Bottom of the lowest band, from local energies, in a square lattice with plane group p4

A particle in the infinite continuum has H = −∇² + V, where

V = 0.5 C₁ + 0.2 C₂ − 0.3 C₃
C₁ = cos x cos y
C₂ = cos(2x + y) + cos(x − 2y)
C₃ = cos(2x − y) + cos(x + 2y)

Lengths are in units of a/2π and energies of (2πħ/a)²/2m, for a square of side a. Reciprocal vectors G = (h, j) have integer entries, and |G|² = h² + j². Bound the least energy E₀, which is measured from V's mean.

Bounds and percentage ranges are rounded outwards (lower limits down, upper ones up). Percentages come from the printed numbers.

Term by term V ≥ −(0.5×1 + 0.2×2 + 0.3×2) = −1.5, and subdividing the cell proves V ≥ v = −0.972. To improve on E₀ ≥ −0.972, write H = (∇ + ∇S)†·(∇ + ∇S) + ε, with S real and periodic. Here ε = V + ∇²S − |∇S|² is the local energy of exp(−S). The first term is nonnegative and annihilates exp(−S), so min ε ≤ E₀ ≤ max ε (Barta).

Build S from C₁, C₂ and C₃. Each symmetrized wave C below has −∇²C = tC, so its coefficient in ∇Cᵢ·∇Cⱼ is that in CᵢCⱼ times (tᵢ + tⱼ − t)/2.

wave | t | size at most
C₁ | 2 | 1
C₂ | 5 | 2
C₃ | 5 | 2
C₄ = cos x + cos y | 1 | 2
C₅ = cos 2x + cos 2y | 4 | 2
C₆ = cos 2x cos 2y | 8 | 1
C₇ = cos 3x + cos 3y | 9 | 2
C₈ = cos(3x + y) + cos(x − 3y) | 10 | 2
C₉ = cos(3x − y) + cos(x + 3y) | 10 | 2
C₁₀ = cos(3x + 2y) + cos(2x − 3y) | 13 | 2
C₁₁ = cos(3x − 2y) + cos(2x + 3y) | 13 | 2
C₁₂ = cos 4x + cos 4y | 16 | 2
C₁₃ = cos 3x cos 3y | 18 | 1
C₁₄ = cos(4x + 2y) + cos(2x − 4y) | 20 | 2
C₁₅ = cos(4x − 2y) + cos(2x + 4y) | 20 | 2

C₁² = 1/4 + (1/4) C₅ + (1/4) C₆, so |∇C₁|² = 1/2 − (1/2) C₆
C₁C₂ = (1/4) C₄ + (1/4) C₃ + (1/4) C₇ + (1/4) C₁₀, so ∇C₁·∇C₂ = (3/4) C₄ + (1/4) C₃ − (1/4) C₇ − (3/4) C₁₀
C₁C₃ = (1/4) C₄ + (1/4) C₂ + (1/4) C₇ + (1/4) C₁₁, so ∇C₁·∇C₃ = (3/4) C₄ + (1/4) C₂ − (1/4) C₇ − (3/4) C₁₁
C₂² = 1 + C₉ + (1/2) C₁₄, so |∇C₂|² = 5 − (5/2) C₁₄
C₂C₃ = C₁ + (1/2) C₅ + (1/2) C₁₂ + C₁₃, so ∇C₂·∇C₃ = 4 C₁ + (3/2) C₅ − (3/2) C₁₂ − 4 C₁₃
C₃² = 1 + C₈ + (1/2) C₁₅, so |∇C₃|² = 5 − (5/2) C₁₅

For S = s₁C₁ + s₂C₂ + s₃C₃, ε has mean −0.5 s₁² − 5 s₂² − 5 s₃², and its terms include C₁ times 0.5 − 2 s₁ − 8 s₂s₃, C₂ times 0.2 − 5 s₂ − 0.5 s₁s₃ and C₃ times −0.3 − 5 s₃ − 0.5 s₁s₂.

The coefficients 0.25, 0.04 and −0.06 would make ∇²S cancel V. Tuned for a term-by-term estimate, S = 0.26 C₁ + 0.041 C₂ − 0.061 C₃ gives
ε = −0.06081 + 0.000008 C₁ + 0.00293 C₂ − 0.00033 C₃ + 0.0078 C₄ + 0.007503 C₅ + 0.0338 C₆ − 0.0026 C₇ + 0.01599 C₁₀ − 0.02379 C₁₁ − 0.007503 C₁₂ − 0.020008 C₁₃ + 0.0042025 C₁₄ + 0.0093025 C₁₅.
The waves add up to at most 0.21772 in size, so E₀ ≥ −0.2786.

Tuned for the true minimum, S = 0.23 C₁ + 0.039 C₂ − 0.058 C₃ gives
ε = −0.050875 + 0.058096 C₁ + 0.01167 C₂ − 0.014485 C₃ + 0.006555 C₄ + 0.006786 C₅ + 0.02645 C₆ − 0.002185 C₇ + 0.013455 C₁₀ − 0.02001 C₁₁ − 0.006786 C₁₂ − 0.018096 C₁₃ + 0.0038025 C₁₄ + 0.00841 C₁₅.
Subdivision proves −0.1252 ≤ ε ≤ 0.051 everywhere.

Since min ε is concave in S, it can be maximized numerically, and then proved by subdivision. The listed waves join S in order of their terms' sizes in the last ε above. The shortfall is measured from the upper end of −0.060105 ≤ E₀ ≤ −0.060104, which Ritz's method and a Schur complement give in 448 fully symmetric functions (the ground state is positive, so it has that symmetry).

waves in S | rounded coefficients of C₁, C₂, C₃ | E₀ ≥ | relative shortfall | time
C₁, C₂ and C₃ | 0.23, 0.039, −0.058 | −0.1239 | 106% | 42 ms
+ C₁₀, C₁₁ | 0.26, 0.039, −0.058 | −0.1160 | 93% | 55 ms
+ C₆, C₁₃, C₁₅ | 0.25, 0.040, −0.060 | −0.0844 | 40% | 73 ms
+ C₄, C₅, C₇, C₈, C₉, C₁₂, C₁₄ | 0.26, 0.041, −0.060 | −0.0652 | 8.5% | 0.1 s
+ 15 more from the previous row's ε | 0.26, 0.042, −0.061 | −0.06068 | 0.96% | 0.3 s

Second-order perturbation theory gives −0.5²×(1/4)/2 − 0.2²×1/5 − 0.3²×1/5 ≈ −0.05725, which is provably too high, by 4.7% to 4.8% of |E₀|.

Scale V by λ, and compare the first row's bound and relative shortfall with those of the Schur complement on the 6 functions of least t, which lowers λV among the rest to a floor proved afresh for each λ. Barta's bounds use the unrounded coefficients.

λ | E₀ at most | floor of λV | rounded coefficients in S | Barta | Schur
0.25 | −0.003631946 | −0.243 | 0.063, 0.010, −0.015 | −0.00786 (116%) | −0.003631961 (0.00041%)
1 | −0.060104 | −0.972 | 0.23, 0.039, −0.058 | −0.1239 (106%) | −0.060121 (0.028%)
4 | −0.926 | −3.89 | 0.61, 0.12, −0.18 | −1.378 (49%) | −0.941 (1.6%)
16 | −8.21 | −15.6 | 1.2, 0.30, −0.45 | −9.32 (14%) | −10.41 (27%)

Barta's bound is the higher only at λ = 16.